Sobolev's inequality for an ellipsoidal well

A particle in three dimensions has H = −∇² − λv (ħ²/2m = 1), with v = 1/(s(s + 1)³) and s² = 3x² + 3y² + 4z². Enclose the coupling λ* above which it binds.

Bounds are rounded outwards (lower ones down, upper ones up). Their gap and ratio come from the rounded numbers as printed.

Sobolev's inequality ∫|∇ψ|² ≥ 3(π/2)^(4/3)‖ψ‖₆² and Hölder's exclude binding while λ(∫v^(3/2))^(2/3) ≤ 3(π/2)^(4/3). The form s² has the matrix [[3, 0, 0], [0, 3, 0], [0, 0, 4]], with determinant 36 and trace 10. As ∫s²v^(3/2) ds = 16/105, ∫v^(3/2) = 4π·(16/105)/√36 = 32π/315, and λ* ≥ 3(99225π²/16384)^(1/3) > 11.72.

For a trial function f(s), cut off far out, |∇s|² averages to a third of the trace. Here f = 1/(s + 1) has ∫s²f′² ds = 1/3 and ∫s²vf² ds = 1/12, so λ* ≤ (10/3)·(1/3)/(1/12) = 40/3 < 13.34.

So 11.72 ≤ λ* ≤ 13.34, a gap of 12% of the upper bound. The bounds' ratio is 1.14, of which a factor 1.01 is the arithmetic over the geometric mean of the matrix's eigenvalues.